Bounds on the lowest ²A₁ and ⁴B₂ levels of LiH₃³⁺ (centred triangle, R = 1.5 bohr)

Three electrons move in the continuum around fixed nuclei: Li, H(2) and H(3) form an equilateral triangle, at a distance R from H(1) at its centre, where R = 1.5. In atomic units Ĥ = h₁ + h₂ + h₃ + 1/r₁₂ + 1/r₁₃ + 1/r₂₃, with h = −∇²/2 − 1/r_H(1) − 3/r_Li − 1/r_H(2) − 1/r_H(3). Energies omit the nuclear repulsion, 2·1/1.5 + 3/1.5 + 1/2.598 + 2·3/2.598 ≈ 6.028. The point group is C2v, with H(1) at (0, 0, −0.50), Li at (0, 0, 1.00), H(2) at (0, 1.30, −1.25) and H(3) at (0, −1.30, −1.25). In each of the sectors ²A₁ (totally symmetric) and ⁴B₂ (transforming like y), the levels are E₀ ≤ E₁ ≤ …, with each multiplet counted once. Enclose E₀.

Bounds are rounded outwards (lower ones and ρ down, upper ones up). Percentage gaps come from the printed numbers.

The simplest bound unites the centres. With the hydrogen-like g_A = −∇²/2 − 6/r_A, h = (1/6)g_H(1) + (1/2)g_Li + (1/6)g_H(2) + (1/6)g_H(3), so dropping the repulsion and filling each g's shells gives at least −40.5 for doublets (1s² 2s) and −27 for quartets (1s 2s 2p). The states of h below −0.91 are counted by the eigenvalues above 1 of its Birman–Schwinger kernel. Expanding that in 2024 Sturmians, with a bound on the rest, shows that eigenvalue number 28 is at most 0.967, so there are only 27: 12×a₁ + 6×b₂ + 6×b₁ + 3×a₂. Gaussian orbitals |i⟩ approximate those, and 2×b₂ + 3×a₁ + b₁ more allow for correlation. Bounds on their residuals prove h ≥ Σ eᵢ|i⟩⟨i| − 0.91(1 − P), where P projects on all 33. These are the main ones used below, with their radius about the centre of charge, their mean inverse distance from each kind of centre (which shows where they sit) and their e:

orbital | √⟨r²⟩ | ⟨1/r_H(1)⟩ | ⟨1/r_Li⟩ | ⟨1/r_H(2)⟩ | e
1a₁ | 1.12 | 0.69 | 2.98 | 0.39 | −5.955
2a₁ | 1.23 | 1.38 | 0.75 | 0.67 | −3.444
1b₂ | 1.72 | 0.69 | 0.63 | 0.65 | −2.647
1b₁ | 1.67 | 0.65 | 0.79 | 0.42 | −2.460
3a₁ | 2.0 | 0.71 | 0.64 | 0.64 | −2.246
4a₁ | 2.2 | 0.50 | 0.79 | 0.40 | −2.106
2b₂ | 2.0 | 0.56 | 0.66 | 0.64 | −2.106
5a₁ | 2.4 | 0.67 | 0.53 | 0.49 | −1.758
1a₂ | 2.5 | 0.46 | 0.44 | 0.41 | −1.558
3b₂ | 3.2 | 0.41 | 0.40 | 0.35 | −1.391

Without repulsion a configuration has its bare energy, the sum of its e. Bazley's projection restores part of the repulsion: by Cauchy–Schwarz, 1/r₁₂ is at least the operator that is (Q r₁₂ Q)⁻¹ on a set Q of orbital pairs and 0 elsewhere. One use of it is to split Ĥ into pairs, as half the sum of hᵢ + hⱼ + 2/rᵢⱼ. Each term is then above −8.264 (³A₁) as a triplet and −9.017 (¹A₁) as a singlet. That gives (3/4)(−8.264 − 9.017) ≥ −12.961 for doublets, which have on average 3/2 pairs of each kind, and (3/2)(−8.264) ≥ −12.396 for quartets, whose three pairs are all triplets. With the three projected repulsions kept together, a state with an electron outside P is only known to lie above the other two electrons' bound plus that electron's −0.91. That is a ceiling on the bounds, at −10.363 − 0.91 = −11.273 for doublets and −8.808 − 0.91 = −9.718 for quartets. With all pairs in Q, the sectors with the lowest bounds are:

sector | lowest configuration | bare | configurations | E₀ ≥
²A₁ | (1a₁)² 2a₁ | −5.955 − 5.955 − 3.444 = −15.354 | 3286 | −12.639
²B₂ | (1a₁)² 1b₂ | −5.955 − 5.955 − 2.647 = −14.557 | 3062 | −12.030
²B₁ | (1a₁)² 1b₁ | −5.955 − 5.955 − 2.460 = −14.370 | 2918 | −11.647
²A₂ | (1a₁)² 1a₂ | −5.955 − 5.955 − 1.558 = −13.468 | 2702 | ceiling
⁴B₂ | 1a₁ 2a₁ 1b₂ | −5.955 − 3.444 − 2.647 = −12.046 | 1403 | −10.453
⁴B₁ | 1a₁ 2a₁ 1b₁ | −5.955 − 3.444 − 2.460 = −11.859 | 1347 | −10.160
⁴A₁ | 1a₁ 2a₁ 3a₁ | −5.955 − 3.444 − 2.246 = −11.645 | 1403 | −10.070
⁴A₂ | 1a₁ 1b₂ 1b₁ | −5.955 − 2.647 − 2.460 = −11.062 | 1303 | ceiling

The next bare energies in ²A₁ are (1a₁)² 3a₁ at −14.156, (1a₁)² 4a₁ at −14.016 and (1a₁)² 5a₁ at −13.668. The next bare energies in ⁴B₂ are 1a₁ 2a₁ 2b₂ at −11.505, 1a₁ 1b₂ 3a₁ at −10.848 and 1a₁ 2a₁ 3b₂ at −10.790. With Q limited to pairs of the lowest orbitals (33 s in all), the ceiling and the first two levels' bounds are:

orbitals | ²A₁ ceiling | E₀ ≥ | E₁ ≥ | ⁴B₂ ceiling | E₀ ≥ | E₁ ≥
2 | −11.447 | −12.854 | −12.784 | −9.760 | −11.498 | −10.957
3 | −11.446 | −12.853 | −12.783 | −9.760 | −10.957 | −10.528
4 | −11.444 | −12.851 | −12.781 | −9.760 | −10.957 | −10.528
6 | −11.410 | −12.801 | −12.259 | −9.736 | −10.933 | −10.510
9 | −11.404 | −12.792 | −12.064 | −9.734 | −10.492 | −10.216
13 | −11.403 | −12.789 | −11.768 | −9.733 | −10.483 | −10.063
27 | −11.389 | −12.770 | −11.747 | −9.728 | −10.473 | −9.935
30 | −11.365 | −12.738 | −11.711 | −9.724 | −10.465 | −9.927
33 | −11.273 | −12.639 | −11.613 | −9.718 | −10.453 | −9.909

For a normalized ψ of K symmetrized correlated Gaussians, λ = ⟨Ĥ⟩ is an upper bound and r = (Ĥ − λ)ψ is the residual. If λ < ρ ≤ E₁, then (Ĥ − E₀)(Ĥ − ρ) ≥ 0, which gives Temple's E₀ ≥ λ − ‖r‖²/(ρ − λ). Even with half its kinetic energy, h is certified to stay above −11.9. So with T the electrons' kinetic energy and any s > 0, Ĥ + c ≥ (T + s)/2 for c = 35.7 + s/2. Dividing the product by Ĥ + c discounts the residual's short wavelengths, and gives the weighted bound E₀ ≥ λ − μ(ρ + c)/(ρ − λ) for a certified μ ≥ 2⟨r|(T + s)⁻¹|r⟩. Both norms are rounded up far enough to cover the rounding of λ.

²A₁ has ρ = −11.613, s = 10 and c = 40.7:

K | λ | ‖r‖² | μ | Temple's bound | weighted bound | seconds
2 | −12.175 | 37.0 | 0.413 | −78.1 | −33.551 | 0.2
4 | −12.327 | 26.2 | 0.183 | −49.1 | −19.783 | 0.3
8 | −12.407 | 14.4 | 0.0768 | −30.6 | −15.221 | 0.8
16 | −12.441 | 12.3 | 0.0309 | −27.3 | −13.527 | 2.1
32 | −12.457 | 6.49 | 0.0111 | −20.15 | −12.840 | 7.0
64 | −12.462 | 3.69 | 0.00332 | −16.81 | −12.576 | 28
128 | −12.4638 | 1.98 | 0.000751 | −14.80 | −12.4895 | 110

In the last row ρ − λ = 0.8508, so the weighted bound subtracts 0.000751·29.087/0.8508 ≤ 0.0257.

⁴B₂ has ρ = −9.909, s = 10 and c = 40.7:

K | λ | ‖r‖² | μ | Temple's bound | weighted bound | seconds
2 | −10.115 | 25.0 | 0.356 | −131.5 | −63.327 | 0.2
4 | −10.280 | 17.9 | 0.140 | −58.6 | −21.900 | 0.3
8 | −10.359 | 12.4 | 0.0717 | −38.0 | −15.266 | 0.8
16 | −10.398 | 9.01 | 0.0361 | −28.9 | −12.672 | 2.1
32 | −10.415 | 5.54 | 0.0129 | −21.4 | −11.200 | 8.4
64 | −10.422 | 3.05 | 0.00421 | −16.37 | −10.675 | 28
128 | −10.4238 | 1.88 | 0.00112 | −14.08 | −10.4908 | 110

In the last row ρ − λ = 0.5148, so the weighted bound subtracts 0.00112·30.791/0.5148 ≤ 0.0670.

Here are the lower bounds together. In brackets is each one's gap to the best upper bound, relative to the ionization energy (the ion's ground energy, from a separate trial function, less this level's upper bound: −10.215 + 12.463 = 2.248 for ²A₁) and the mean electron repulsion (1.484 for ⁴B₂).

method | ²A₁ | ⁴B₂
united centres | −40.5 (1247%) | −27 (1117%)
bare | −15.354 (129%) | −12.046 (109%)
pairs | −12.961 (22%) | −12.396 (133%)
Bazley, 33 orbitals | −12.639 (7.8%) | −10.453 (2.0%)
Temple | −14.80 (104%) | −14.08 (246%)
weighted | −12.4895 (1.1%) | −10.4908 (4.5%)
E₀ ∈ | [−12.4895, −12.4638] | [−10.453, −10.4238]

⁴B₂ − ²A₁ is in [2.0108, 2.0657], and the first row whose bound on ⁴B₂ proves that order is "bare". Adding at least 6.027 for the centres puts ²A₁ above −6.463, at least 1.259 above separated ground-state Li⁺ + H + H⁺ + H⁺ (at most −(3 − 5/16)² − 1/2 ≤ −7.722, by a screened 1s² trial function). Adding at least 6.027 for the centres puts ⁴B₂ above −4.426, at least 1.074 above separated ground-state Li²⁺ + H + H + H⁺ (−9/2 − 1/2 − 1/2 = −5.5). The lowest doublet is ²A₁, as the same methods give ²B₂ ≥ −12.030, ²B₁ ≥ −11.647 and at least −11.273 in every other sector. The lowest quartet is ⁴B₂, as the same methods give ⁴B₁ ≥ −10.160, ⁴A₁ ≥ −10.070 and at least −9.718 in every other sector. The last trial functions have these means, which are not bounds (Σ runs over the electrons or their pairs, and equivalent centres are averaged):

state | kinetic energy | r₁₂ | Σ1/rᵢⱼ | Σ1/r_H(1) | Σ1/r_Li | Σ1/r_H(2)
²A₁ | 8.288 | 1.75 | 2.609 | 2.563 | 5.905 | 1.542
⁴B₂ | 6.588 | 2.32 | 1.484 | 2.535 | 4.079 | 1.861